Weighted cluster bounds for the infinite-U Hubbard model on the square lattice at n = 7/8

Spin-½ electrons move on an infinite two-dimensional lattice, and the operators c are projected so that no site is doubly occupied. The bond vectors, in the lattice basis, are (1,0), (0,1). Each site has four bonds.

  H = −Σ_bonds t T_ij,

with T_ij = Σ_σ (c†_iσ c_jσ + h.c.) and n_i = n_i↑ + n_i↓. Here t = 1. There are n = 7/8 electrons per site, and e is the ground-state energy per site. How well do clusters of 2 to 10 sites bound e from below?

Bounds are rounded outwards (lower ones down, upper ones up), and a tiny safety margin can shift even round values. Unless stated otherwise, gaps and percentages come from the printed numbers.

Single bonds. First write H as a sum of two-site operators h.
  2 per cell: h = −T_12. With N = 0 to 2 electrons the lowest levels are 0, −1 and 0.
A bond holds N = 7/4 on average, and the cheapest mixture has N = 1 and 2, with weights 1/4 and 3/4, so e ≥ 2 × [1/4 × (−1) + 3/4 × (0)] = −0.5000.

Upper bounds come from trial states. Uncorrelated sites, filled at random, have energy 0. A Fermi sea with one fixed spin direction on each site (a net spin of 0.44 per site) gives e ≤ −0.4080. Separate strips holding 7/8 of the bonds, in matrix-product states of bond dimension 50, give e ≤ −0.3757. A gap is the distance from a lower bound to −0.4080, relative to the energy 0.4080 gained over the uncorrelated sites.

Anderson's clusters. Averaging a ground state over the lattice's symmetries keeps its energy and gives equivalent terms equal means. So if a cluster operator h has the same total coefficient, for each type of term, as one cell of H − μ Σ n_i, then e − 0.875μ = ⟨h⟩, which is at least the lowest level λ of h over all sectors of particle number and Sᶻ. Each bound has its own best μ, and a cluster's means refer to a mixture of the lowest states of h with the right density. The table gives the lower bound on e when each total is shared equally, and when the shares are optimized. Sites are named by position, so 10 is the site at (1,0).
row | sites | shape | bonds | largest sector | equal weights | optimized | gap | seconds
(a) | 00 01 10 | path | 2 | 6 | −0.5304 | −0.5001 | 23% | <0.1
(b) | 00 01 10 11 | 4-ring | 4 | 12 | −0.5001 | −0.5001 | 23% | <0.1
(c) | 00 01 02 11 | star | 3 | 12 | −0.5774 | −0.5001 | 23% | <0.1
(d) | 00 01 02 10 11 | 4-ring, one dangling site | 5 | 30 | −0.5340 | −0.5001 | 23% | <0.1
(e) | 01 10 11 12 21 | star | 4 | 30 | −0.6251 | −0.5001 | 23% | <0.1
(f) | 00 01 02 10 11 12 | two 4-rings | 7 | 90 | −0.5174 | −0.5001 | 23% | <0.1
(g) | 01 02 10 11 12 21 | 4-ring, two dangling sites | 6 | 90 | −0.5721 | −0.5001 | 23% | <0.1
(h) | 00 01 02 10 11 12 21 | two 4-rings, one dangling site | 8 | 210 | −0.5522 | −0.5001 | 23% | 0.2
(i) | 00 01 02 10 11 12 20 21 | three 4-rings | 10 | 560 | −0.5353 | −0.5001 | 23% | 0.4
(j) | 01 02 10 11 12 13 21 22 | two 4-rings, two dangling sites | 9 | 560 | −0.5818 | −0.5001 | 23% | 0.3
(k) | 00 01 02 10 11 12 20 21 22 | four 4-rings | 12 | 1680 | −0.5068 | −0.4826 | 18% | 0.8
(l) | 01 02 03 10 11 12 13 21 22 | three 4-rings, one dangling site | 11 | 1680 | −0.5373 | −0.4838 | 19% | 2
(m) | 01 02 03 10 11 12 13 21 22 23 | four 4-rings, one dangling site | 13 | 4200 | −0.5117 | −0.4711 | 15% | 5
(n) | 01 02 10 11 12 13 20 21 22 31 | three 4-rings, two dangling sites | 12 | 4200 | −0.5418 | −0.4726 | 16% | 6
With equal weights (c), (d), (e), (f), (g), (h), (i), (j), (k), (l), (m) and (n) each lose to some smaller cluster. Optimized, (k) with 9 sites beats every equal-weight row.

Number the sites as listed, from 1. Row (k) has bonds 12 14 23 25 36 45 47 56 58 69 78 89. In its certificate, at μ = 2.7, h is the sum over rows of the coefficient times the average of the operators.
operators | equal share | mean at equal shares (uncertified) | optimized coefficient, rounded
T_ij, total −2:
  T_12, T_14, T_23, T_36, T_47, T_69, T_78, T_89 | 2/3 | 0.20 | −1.01
  T_25, T_45, T_56, T_58 | 1/3 | 0.36 | −0.99
n_i, total −2.7:
  n_1, n_3, n_7, n_9 | 4/9 | 0.92 | −0.49
  n_2, n_4, n_6, n_8 | 4/9 | 0.86 | −1.4
  n_5 | 1/9 | 0.75 | −0.81
With 0, 1, 2, … electrons the lowest levels are about 0.00, −1.14, −1.74, −2.12, −2.49, −2.68, −2.798, −2.845, −2.845, −2.70. The proved minimum gives e ≥ −2.8455 + 2.7 × 0.875 = −0.4830. A separate certificate, not shown, has less rounded coefficients, and its own minimum over all particle numbers gives −0.4826. Equal weights let ⟨n_1⟩ exceed ⟨n_5⟩ by 0.17, and the optimum brings both to about 0.88.

Reweighting (k) gains 0.0242, or 24% of its gap at equal weights. By the unrounded bounds of separate runs, reweighting only n_i gives 95% of that gain and only T_ij gives 75%.

Result: −0.4711 ≤ e ≤ −0.4080, a gap of 15%. The lower bound comes from row (m), by a separate certificate that is not shown.